Second-order bounds on the π population of C1 in phenylborane

Phenylborane, C₆H₇B, is the planar ring C(BH₂)–CH–CH–CH–CH–CH, numbered 1 to 6 in that order, with B7 on C1. The ring atoms lie on a circle in the yz plane, with z pointing from its centre to C1 and numbers increasing from +z towards +y, and outside bonds are radial (120° angles within substituents). Its bonds, and their symmetric copies, are C1–C2 = 1.41, C2–C3 = 1.40, C3–C4 = 1.40, C1–B7 = 1.54, B–H = 1.19 and C–H = 1.09 Å. Ĥ is the Coulomb Hamiltonian of 6 π electrons (42 more are frozen) in 7 orbitals: π₁² π₂² π₃² of Hartree–Fock (RHF) in cc-pVDZ, and the 4 virtual π combinations closest to the STO-3G space. Its rounded integrals define a finite-basis problem, not the continuum one. Energies are in Eh, with totals counted from E(RHF) = −255.979 Eh. The Fock levels are π₁ −0.502, π₂ −0.344 (34% on C1), π₃ −0.339 (26% each on C3 and C5), π₄ 0.153 (48% on B7), π₅ 0.237 (26% each on C2 and C6), π₆ 0.311 (39% on B7) and π₇ 0.476 (24% on C1). Percentages are uncertified weights of orbitals on atoms and, below, of vectors in excitations i → a of the RHF determinant (only the largest are listed).

ψ is the lowest of 260 ¹A₁ states (in C₂v), and A is the π population of C1, the number of electrons in its atomic orbital. Operators are projected on these states. Atomic orbitals are the valence STO-3G functions, projected on the active orbitals and Löwdin-orthogonalized. Enclose ⟨A⟩ in ψ with a width quadratic in the error of the trial states φ: the normalized Møller–Plesset wavefunctions through a given order. A sharp floor under the second level may be used. Bounds are rounded outwards. Widths are taken from the printed bounds; other table entries, intermediate steps and diagnostics use unrounded values.

As exceptions, shares of the width and ratios quoted in the text come from the printed numbers. The bound s on the sine of φ's angle to ψ is rounded up.

The one-electron matrix of A has the rounded eigenvalues 0 (×6), 1. Filling the unrounded ones from either end with 3 pairs gives A₋ = 0 ≤ A ≤ A₊ = 2. The second ¹A₁ level (82% π₂ → π₄), rounded down, is β = 0.248. A verified Cholesky factorization of Ĥ − β plus a rank-one term proves that only ψ lies below it (this step needs the whole matrix, and is not timed below). Let E and a be the means in φ, r = (Ĥ − E)φ, σ = ‖r‖ and f = (A − a)φ. By Temple and Eckart, the sine of φ's angle to ψ is at most s = σ/√(σ² + (β − E)²).

For x ⊥ φ, subtracting [Ĥ, |x⟩⟨φ| − |φ⟩⟨x|] from A leaves ⟨A⟩ unchanged since ψ is an eigenstate (the hypervirial theorem). In φ, the mean becomes a′ = a − 2⟨r, x⟩ and the spread ρ = ‖f − Kx‖, where K is Ĥ − E projected off φ. Splitting ψ along and across φ then puts ⟨A⟩ between a′ ∓ 2sρ + s²(A∓ − a′ ∓ 2σ‖x‖), and solving Kx ≈ f removes the term linear in s.

Order 4 has E = −0.0645 and σ = 0.01741, so s = 0.01741/√(0.01741² + 0.3125²) ≈ 0.0557. It has a = 0.98837, ‖f‖ = 0.6314 and ⟨r, f⟩ = 0.000610. On f, K has mean 0.55353 and root mean square 0.56764, so the best multiple is x = (0.55353/0.56764²) f = 1.72 f, with ρ = 0.6314×√(1 − (0.55353/0.56764)²) ≈ 0.140. With x minimizing ρ among m vectors f, Kf, …:
m | ms | ρ | ‖x‖ | a′ | 2sρ | lower | upper
0 | – | 0.631 | 0 | 0.98837 | 0.0703 | 0.91 | 1.07
1 | 0.4 | 0.140 | 1.08 | 0.98628 | 0.0156 | 0.967 | 1.006
2 | 2 | 0.0566 | 1.19 | 0.98513 | 0.00630 | 0.975 | 0.995
4 | 4 | 0.0151 | 1.23 | 0.98431 | 0.00168 | 0.9794 | 0.9893
8 | 6 | 0.00139 | 1.24 | 0.98414 | 0.000155 | 0.9808 | 0.9876
16 | 9 | 7.54×10⁻⁶ | 1.24 | 0.98415 | 8.39×10⁻⁷ | 0.9809 | 0.9875

At m = 8 the bounds are 0.98414 − 0.000155 − 0.00310×(0.984 + 0.043) and 0.98414 + 0.000155 + 0.00310×(1.016 + 0.043). The two terms in ρ are then 4.6% of the width, against 88% at m = 0. The last x is 28% π₂ → π₆, 22% π₂ → π₇ and 18% π₂ → π₄, and its largest contributions to a′ − a are −0.00085 (π₂ → π₄), −0.00079 (π₂ π₃ → π₄ π₅) and −0.00051 (π₂² → π₄²).

Diagonalization gives 0.984153, from which these errors are counted. Each row uses the first m within 15% of its best width, and the last column divides its width by 0.0185, the distance from RHF's 1.0027 to the uncertified true 0.9842 (A₋ or A₊ marks a bound no better than that):
φ | dimension | σ | s | error of a | of the last a′ | width at m = 0 | m used | lower | upper | relative width
RHF | 1 | 0.224 | 0.671 | 0.019 | −0.0021 | 2.0 | 4 | 0.1 | 1.9 | 97
order 1 | 51 | 0.0967 | 0.308 | 0.017 | −0.00016 | 1.2 | 4 | 0.85 | 1.13 | 15
order 2 | 222 | 0.0534 | 0.171 | 0.012 | −5.3×10⁻⁵ | 0.51 | 8 | 0.950 | 1.019 | 3.7
order 3 | 260 | 0.0307 | 0.0981 | 0.0074 | −2.2×10⁻⁵ | 0.28 | 8 | 0.973 | 0.995 | 1.2
order 4 | 260 | 0.0174 | 0.0557 | 0.0042 | −7.3×10⁻⁶ | 0.16 | 8 | 0.9808 | 0.9876 | 0.37
order 6 | 260 | 0.00525 | 0.0168 | 0.0011 | −4.4×10⁻⁷ | 0.044 | 8 | 0.98383 | 0.98448 | 0.035
order 8 | 260 | 0.00139 | 0.00444 | 0.00014 | <10⁻⁸ | 0.012 | 16 | 0.984133 | 0.984173 | 0.0022

From order 1 to order 8, s falls 69-fold, the plain width 100-fold and the corrected one 7000-fold. The RHF value, 1.0027418, is first excluded by order 3, and order 8 proves that correlation in this space lowers ⟨A⟩ by 0.018568 to 0.018609. Of the uncertified shift, −0.0185, changes of occupation (chiefly π₁ −0.034, π₂ −0.073, π₃ −0.077, π₄ +0.051 and π₅ +0.076) supply −0.0143. The other −0.0042 is off-diagonal, A_pq times the density matrix, with its largest terms from π₄–π₆ (2×0.121×0.0329 ≈ 0.0080), π₂–π₄ (2×0.169×(−0.0187) ≈ −0.0063) and π₂–π₆ (2×0.242×(−0.00670) ≈ −0.0032).